A spin glass with unequal bonds on the triangular lattice, repeating every 16 sites

The infinite triangular lattice consists of the integer points (x, y), with metric R² = x² + xy + y². Spins σ = ±1 have H = −Σ J σσ′, with bonds on the pairs at R² = 1. The couplings have periods (4,0) and (0,4). Counting x from 0 along each row, the rows y = 0 to 3 of a cell are abcd, efgh, ijkl, mnop. Two letters name a bond, which may cross into the next cell. Unless listed, J = 1.

Sample 1: J = −1 on ab, kn, ko, mp; J = −2 on dm; J = 2 on bf, bn, cg, ef, fj, gk, im, jn, lp, op; J = −3 on fi, gh, kl; J = 3 on ad, ae, be, cf, dg, ij, mn, no.
Sample 2: J = −1 on ah, dm, eh, kl, mp, op; J = −2 on ip, ko; J = 2 on bc, be, cg, ei, fg, gh, hk, im, lp, no; J = −3 on am, cf, dp; J = 3 on ae, bf, bn, bo, dg, ij, jk, jm, jn.
Sample 3: J = −1 on dh, jm, jn, lo, mn; J = −2 on el, il, ip; J = 2 on ei, no; J = −3 on ab, dp, fi, im; J = 3 on ad, co, eh, gj, hk, ij.
Sample 4: J = −1 on an, gh, hk, kn; J = −2 on ad, jm; J = 2 on bc, eh, fi, fj, im, lp, mp; J = −3 on ab, dm, ef, ko, op; J = 3 on bf, co, ei, el, ij, il, no.

Bound each sample's ground-state energy per cell, E₀, over all configurations of the infinite lattice.

Per cell, E = −S + 2W, where S is the sum of the strengths |J|, and W is that sum over the broken (positive) terms. A loop with a negative product of J is frustrated: it must break a bond. If such loops are weighted so that those through each term add to at most its strength, their total weight is at most W. Those tried here repeat no letter, and loops must close in the infinite lattice.

Sample 1 has S = 81. Its shortest candidates have 3 terms (abe, abn, adm, dgh, efi, fij, ghk, hkl, imp, jkn), and the best weights give W ≥ 9. Breaking ab, am, dh, ei, fj, hk, ip, jk in every cell would pay for these, but gives admn no break. Allowing up to 4, 5 terms (32, 80 candidates) gives 12, 13.
The certificate puts weight 2 on fij; 1 on abe, adm, dgh, efi, hkl, jkn, adgh, dmip, ilpm, adghe, gjnok. So E₀ ≥ −81 + 2·13 = −55.
Setting σ = −1 only on a, b, c, d, e, f, g, k, and reversing all spins with each step of (4,0) or (0,4), breaks ab, ad, dh, ei, fj, gj, hk, il, ip, jk, so W = 13 and E₀ = −55. The shortest loops proved 69% of W. A ground state can break terms with spare strength only at zero density, and here these are ae, an, bc, be, bf, bn, bo, cd, cf, cg, co, cp, ef, el, fg, gk, ij, jm, kl, lo, lp, mn, no, op.

Sample 2 has S = 84. Its shortest candidates have 3 terms (adh, amn, bcf, cdp, cfg, cop, dmp, ehl, hkl, ilp, kno, lop), and the best weights give W ≥ 11. Breaking ad, an, cf, cp, dm, hl, il, kn, op in every cell would pay for these, but gives abnm no break. Allowing up to 4, 5 terms (36, 80 candidates) gives 27/2, 14.
The certificate puts weight 2 on cfg; 1 on adh, bcf, cdp, dmp, ehl, ilp, kno, lop, amjn, jkon, aebnm, abnjm. So E₀ ≥ −84 + 2·14 = −56.
Setting σ = −1 only on l, n, o, and reversing all spins with each step of (4,0) or (0,4), breaks ad, cf, cp, dm, hl, jn, kn, lp, mn, so W = 14 and E₀ = −56. The shortest loops proved 79% of W. Strength is spare on ae, bc, be, bf, bn, bo, co, dg, dp, ef, ei, fi, fj, gh, gj, gk, hk, ij, im, ip, jk, jm, kl.

Sample 3 has S = 73. Its shortest candidates have 3 terms (abe, abn, adh, amn, cdp, dgh, dmp, efi, ehl, fij, jkn, jmn, klo, lop), and the best weights give W ≥ 10. Breaking ae, an, cd, dh, dm, ef, fj, hl, jn, lo in every cell would pay for these, but gives abeh no break. Allowing up to 4, 5 terms (40, 82 candidates) gives 13, 14.
The certificate puts weight 1 on abn, abe, cdp, dgh, ehl, fij, jkn, lop, adpm, dmip, ehkl, fgji, abfeh, cfijg. So E₀ ≥ −73 + 2·14 = −45.
Setting σ = +1 only on l, m, p breaks ab, am, cp, dh, dm, fi, hl, jn, kl, op, so W = 14 and E₀ = −45. The shortest loops proved 71% of W. Strength is spare on ad, bc, bo, co, ei, gj, gk, hk, il, im, ip, jm, ko, mn, no.

Sample 4 has S = 81. Its shortest candidates have 3 terms (abe, adh, amn, bef, cop, dgh, dmp, efi, hkl, ijm, jkn, jmn, klo, lop), and the best weights give W ≥ 12. Breaking be, cp, dh, dp, fi, hk, im, jk, lo, mn in every cell would pay for these, but gives efji no break. Allowing up to 4, 5 terms (38, 84 candidates) gives 13, 14.
The certificate puts weight 2 on efi, ijm; 1 on amn, abe, adh, cop, dmp, jkn, lop, efji, ehgkl, hkopl. So E₀ ≥ −81 + 2·14 = −53.
Setting σ = −1 only on b, c, d, f, g, j, n, o breaks be, cp, dh, dp, fi, gk, hk, ij, jk, lo, mn, so W = 14 and E₀ = −53. The shortest loops proved 86% of W. Strength is spare on ab, ad, bc, bf, bn, bo, cd, cf, cg, co, dg, dm, eh, el, fg, fj, gj, il, ip, ko, mp, no.

All this took 0.3 s, with the cell's loops already listed.